The mixture A₂B in a one-dimensional trap, with Gaussian forces

Two bosons A of mass 1 and one particle B of mass 2 move in ℝ, each with p²/2m + ½mx² (ħ = ω = 1). A pair at distance r has V = −2 exp(−r²/4) for AA and V = 8 exp(−r²/4) for AB. E is the ground-state energy.

Bounds, including those on the pairs' levels, are rounded outwards (lower ones down, upper ones up). The gap and its percentage come from the printed numbers.

The total mass is 2 + 2 = 4. Post's identity makes H − 1/2 a sum of pair terms ½wp² + ½kr² + V, with k = mm′/4 and w = (m + m′)²/(4mm′). Bazley's projection certifies their levels.
pair | number | k | w | √(wk) | first order | level ≥
AA | 1 | 1/4 | 1 | 0.5000 | 0.2500 − 1.6330 | −1.4771
AB | 2 | 1/2 | 9/8 | 0.7500 | 0.3750 + 6.8224 | 3.8178
So E ≥ 0.5 − 1.4771 + 2 × 3.8178 = 6.6585.

The internal kinetic energy of A₂ can be reshared, since any normalized mix of pᵢ − P/N, pⱼ − P′/N′ and two species' relative momentum is conjugate to r, with P and P′ their total momenta. A share s from N bosons of total mass M gives like pairs w = 4s/M, and n unlike pairs √w = Σ√(s(N − 1)²/Mn) + √((M + M′)²/4MM′n). A gives 0.51 (was 1/2) to AA and 0.49 (was 1/2) to AB (0.21 s to optimize).
pair | w, rounded down | √(wk) | first order | level ≥
AA | 0.51 × 2 ≥ 1.0200 | 0.5050 | 0.2525 − 1.6303 | −1.4722
AB | [√(0.49 × 1/4) + √(1/2)]² ≥ 1.1174 | 0.74746 | 0.3737 + 6.8256 | 3.8154
Now E ≥ 0.5 − 1.4722 + 2 × 3.8154 = 6.6586.

From above take exp(−½Σar²), with a = 0.64 for AA and 0.043 for AB. A pair has ⟨r²⟩ = (1/2)R and ⟨exp(−r²/4)⟩ = (1 + R/4)^(−1/2), where R is its resistance in a network of conductances a. Modes within A have stiffness 2 × 0.64 + 1 × 0.043 = 1.323. Energies are rounded up.
pair | R | (1/4)a(1/m + 1/m′) | (1/4)kR | ⟨V⟩ | all such pairs
AA | 2/1.323 ≈ 1.512 | 0.3200 | 0.0945 | −1.7037 | −1.2892
AB | (1/2)/1.323 + 1/0.08600 ≈ 12.006 | 0.0162 | 1.5008 | 3.9993 | 11.0326
With the centre of mass, E ≤ 10.2434.

So 6.6586 ≤ E ≤ 10.2434. The gap 3.5848 is 37% of the trial state's Σ|⟨V⟩| = 9.70, and resharing gained little. Gaussians of the unrounded widths overshoot the reshared levels by totals of 0.0317 for AA and 3.4159 for AB, leaving 0.1372 for the trial state's extra kinetic energy and rounding. Repulsion wins, as E is above the free 1.5.

Changing only AB gives:
V for AB | A's share to AB | Post | reshared | upper
−8 exp(−r²/4) | 0.65 | −14.821 | −14.805 | −14.802
4 exp(−r²/4) | 0.31 | 4.931 | 4.948 | 5.825
16 exp(−r²/4) | 0.56 | 8.290 | 8.292 | 17.283